A renormalized lower bound for the spin-1 Heisenberg chain with rhombic anisotropy

Each site n ∈ ℤ has a spin Sₙ of length 1 (ħ = 1), and

H = Σₙ [Sₙ·Sₙ₊₁ − 0.1 [(Sˣₙ)² − (Sʸₙ)²]].

Bound the ground-state energy per site, e, by consistent marginals that a matrix-product tensor compresses.

Bounds are rounded outwards (lower ones down, upper ones up). Gaps come from the printed numbers.

Turning every second spin by π about y makes the summand −SˣₙSˣₙ₊₁ + SʸₙSʸₙ₊₁ − SᶻₙSᶻₙ₊₁ − 0.1 (Sˣₙ)² + 0.1 (Sʸₙ)², and all below is in that frame. Take the matrix-product state with A(+) = [[−4, −3], [−3, −2]], A(0) = [[5, 0], [0, −3]] and A(−) = [[−4, 3], [3, −2]]. On the entries 11, 12, 22 of a symmetric M, its transfer map M → ΣAMAᵀ is [[57, 0, 18], [0, 19, 0], [18, 0, 17]], with leading eigenvalue 37 + 2√181 ≈ 63.91. Contracting with the fixed point [[0.723, 0], [0, 0.277]] (shown rounded) on both sides gives ⟨SˣₙSˣₙ₊₁⟩ = 0.6920, ⟨SʸₙSʸₙ₊₁⟩ = −0.2907, ⟨SᶻₙSᶻₙ₊₁⟩ = 0.3493, ⟨(Sˣₙ)²⟩ = 0.8116 and ⟨(Sʸₙ)²⟩ = 0.5475, so e ≤ −1.358. Bond dimension χ = 48 gives e ≤ −1.405. The best product state found has −1.051, which puts the correlation energy at about 0.354. Gaps to −1.405, in brackets below, are fractions of that.

Minimizing the energy over density matrices of a window whose left and right marginals agree gives e ≥ −2.003 on 2 sites (169%), −1.505 on 3 (28%), −1.504 on 4 (28%) and −1.441 on 5 (10%), the last in 2 s.

Beyond four sites, keep only ω = (1⊗W⊗1)ρ(1⊗W⊗1)ᵀ, of side 9χ², where W sends the inner spins to the product of their matrices: ++ → [[25, 18], [18, 13]], +0 → [[−20, 9], [−15, 6]], +− → [[7, −6], [6, −5]], 0+ → [[−20, −15], [9, 6]], 00 → [[25, 0], [0, 9]], 0− → [[−20, 15], [−9, 6]], −+ → [[7, 6], [−6, −5]], −0 → [[−20, −9], [15, 6]], −− → [[25, −18], [−18, 13]], and so on. If R and L multiply in one more spin's matrix on the right and on the left, the next length's ω′ ⪰ 0 has tr_right ω′ = (1⊗R)ω(1⊗R)ᵀ and tr_left ω′ = (L⊗1)ω(L⊗1)ᵀ. The state is also averaged over the rotation by π about z and the rotation by π about x, which the four-site ρ must respect. The true state meets all these conditions whatever the tensor, so each entry below is a lower bound on e. A column ends when it stalls, closes the gap or grows costly.

sites | side of ρ | the tensor above | a χ = 3 tensor with energy −1.383
6 | 729 | −1.443 (11%), 0.2 s | −1.441 (10%), 2 s
8 | 6561 | −1.434 (8.2%), 0.3 s | −1.427 (6.2%), 4 s
12 | 3¹² | −1.432 (7.6%), 0.5 s | −1.423 (5.1%), 9 s
16 | 3¹⁶ | −1.432 (7.6%), 0.7 s | −1.423 (5.1%), 15 s

Compression leaves a gap of 0.018 at best in this table, 2.0 times smaller than the 0.036 of five full sites. A random χ = 2 tensor gives −1.465 (17%) on 12 sites. Altogether −1.423 ≤ e ≤ −1.405. The lower bound comes from the table's entry for 16 sites and χ = 3, and the upper from the state with χ = 48, by separate certificates that are not printed.

uncertified mean, in the turned frame | optimum on 16 sites, χ = 3 | a trial state of large χ
SˣₙSˣₙ₊₁ | 0.5468 | 0.5291
SʸₙSʸₙ₊₁ | −0.4131 | −0.4106
SᶻₙSᶻₙ₊₁ | 0.4538 | 0.4576
(Sˣₙ)² | 0.7163 | 0.7092
(Sʸₙ)² | 0.6257 | 0.6271